Exact dimer ground states of a spin-½ chain with two dimers per cell

Each cell n ∈ ℤ has spins aₙ, bₙ, cₙ and dₙ of length ½ (ħ = 1), in that order. With Tₙ = aₙ + bₙ and Uₙ = cₙ + dₙ,

H = D + λV, D = Σₙ [0.5 Tₙ² + 0.5 Uₙ²], V = Σₙ [dₙ·Tₙ + aₙ·Uₙ + 2 dₙ₊₁·Uₙ].

Singlets on these dimers have energy 0. Bracket the range −λ₋ ≤ λ ≤ λ₊ in which no state is lower.

Bounds are rounded outwards (lower ones down, upper ones up), but values after ≈ are rounded to the nearest. Percentages come from the printed bounds.

If C is a spin, or a sum of spins, outside a dimer of total spin T, and has length at most ℓ, then −r T²/2 ≤ C·T ≤ ℓ T²/2, with r = 1 for ℓ = ½ and ℓ + 1 otherwise, the triplet being the worst case. H ≥ 0 as long as each dimer's term in D pays for its terms in λV.

For λ > 0, the terms of V, grouped by dimer, obey dₙ·Tₙ ≥ −Tₙ²/2 and (aₙ + dₙ₊₁)·Uₙ + dₙ₊₁·Uₙ ≥ −(2 + 1) Uₙ²/2, so λ₊ ≥ 1/3. H is also the sum of the translates of

0.5 T₂² + (5/12) U₁² + (1/12) U₂² + λ[d₂·T₂ + a₂·U₂ + 2 d₂·U₁],

which on c₁…d₂ first turns negative at |λ| = 0.4512 for total spin 0, 0.4410 for 1 and 0.7714 for 2 (and no sooner for any other), so λ₊ ≥ 0.441.

Any state with ⟨λV⟩ < 0 wins once |λ| > ⟨D⟩/|⟨V⟩|. Trial states that gained little or nothing are left out. As a product state that repeats every cell, couple a₁ with b₁ to a singlet, so that ⟨a₁·b₁⟩ = −3/4; likewise c₁ with d₂. Per cell this has ⟨D⟩ = 3/4 and ⟨V⟩ = −3/2, so λ₊ ≤ 1/2. Matrix-product states of bond dimension χ give λ₊ ≤ 0.8756/1.8448 ≤ 0.4747 (χ = 4), 0.8064/1.7523 ≤ 0.4602 (χ = 8) and 0.7875/1.7142 ≤ 0.4594 (χ = 16). The shares printed above for c₁…d₂ are rounded, so its optimized bound below is higher. Sharing each term among its copies in a cluster, equally or optimally, gives these lower bounds on λ₊:

best cluster tried of each length | equal shares | optimized | short of 0.4594 by | time
c₁…d₂ | 0.376 | 0.442 | 3.8% | 0.02 s
b₁…d₂ | 0.376 | 0.442 | 3.8% | 0.02 s
a₁…d₂ | 0.364 | 0.442 | 3.8% | 0.04 s
a₁…a₃ | 0.364 | 0.442 | 3.8% | 0.07 s
c₁…d₃ | 0.406 | 0.4514 | 1.7% | 0.2 s
b₁…d₃ | 0.406 | 0.4514 | 1.7% | 0.6 s
a₁…d₃ | 0.392 | 0.4516 | 1.7% | 4 s

So 0.4516 ≤ λ₊ ≤ 0.4594. The lower bound comes from the row a₁…d₃, and the upper from the state with χ = 16, by separate certificates that are not printed.

For λ < 0, the terms of −V, grouped by dimer, obey −dₙ·Tₙ ≥ −(1/2) Tₙ²/2 and −(aₙ + dₙ₊₁)·Uₙ − dₙ₊₁·Uₙ ≥ −(1 + 1/2) Uₙ²/2, so λ₋ ≥ 2/3. H is also the sum of the translates of

0.5 T₂² + 0.4 U₁² + 0.1 U₂² + λ[d₂·T₂ + a₂·U₂ + 2 d₂·U₁],

which on c₁…d₂ first turns negative at |λ| = 7.3385 for total spin 0, 0.8207 for 1, 0.8061 for 2 and 1.0000 for 3, so λ₋ ≥ 0.806.

As a product state that repeats every cell, couple a₁ + c₁ (spin 1) with b₁ to total spin ½, pointing up, so that, for example, ⟨a₁·b₁⟩ = −1/2, ⟨aᶻ₁⟩ = 1/3 and ⟨bᶻ₁⟩ = −1/6; point d₁ up. Per cell this has ⟨D⟩ = 7/6 and ⟨V⟩ = 4/3, so λ₋ ≤ 7/8 ≈ 0.8750. Matrix-product states give λ₋ ≤ 1.1327/1.3904 ≤ 0.8147 (χ = 4) and 1.1014/1.3569 ≤ 0.8118 (χ = 8). The shares printed above for c₁…d₂ are rounded, so its optimized bound below is higher. Clusters give these lower bounds on λ₋:

best cluster tried of each length | equal shares | optimized | short of 0.8118 by | time
c₁…d₂ | 0.622 | 0.8062 | 0.69% | 0.03 s
b₁…d₂ | 0.622 | 0.8062 | 0.69% | 0.03 s
a₁…d₂ | 0.581 | 0.8106 | 0.15% | 0.06 s
a₁…a₃ | 0.581 | 0.8106 | 0.15% | 0.07 s
c₁…d₃ | 0.686 | 0.8106 | 0.15% | 0.2 s
b₁…d₃ | 0.686 | 0.8106 | 0.15% | 0.7 s
a₁…d₃ | 0.656 | 0.8111 | 0.086% | 5 s

So 0.8111 ≤ λ₋ ≤ 0.8118. The lower bound comes from the row a₁…d₃, and the upper from the state with χ = 8, by separate certificates that are not printed.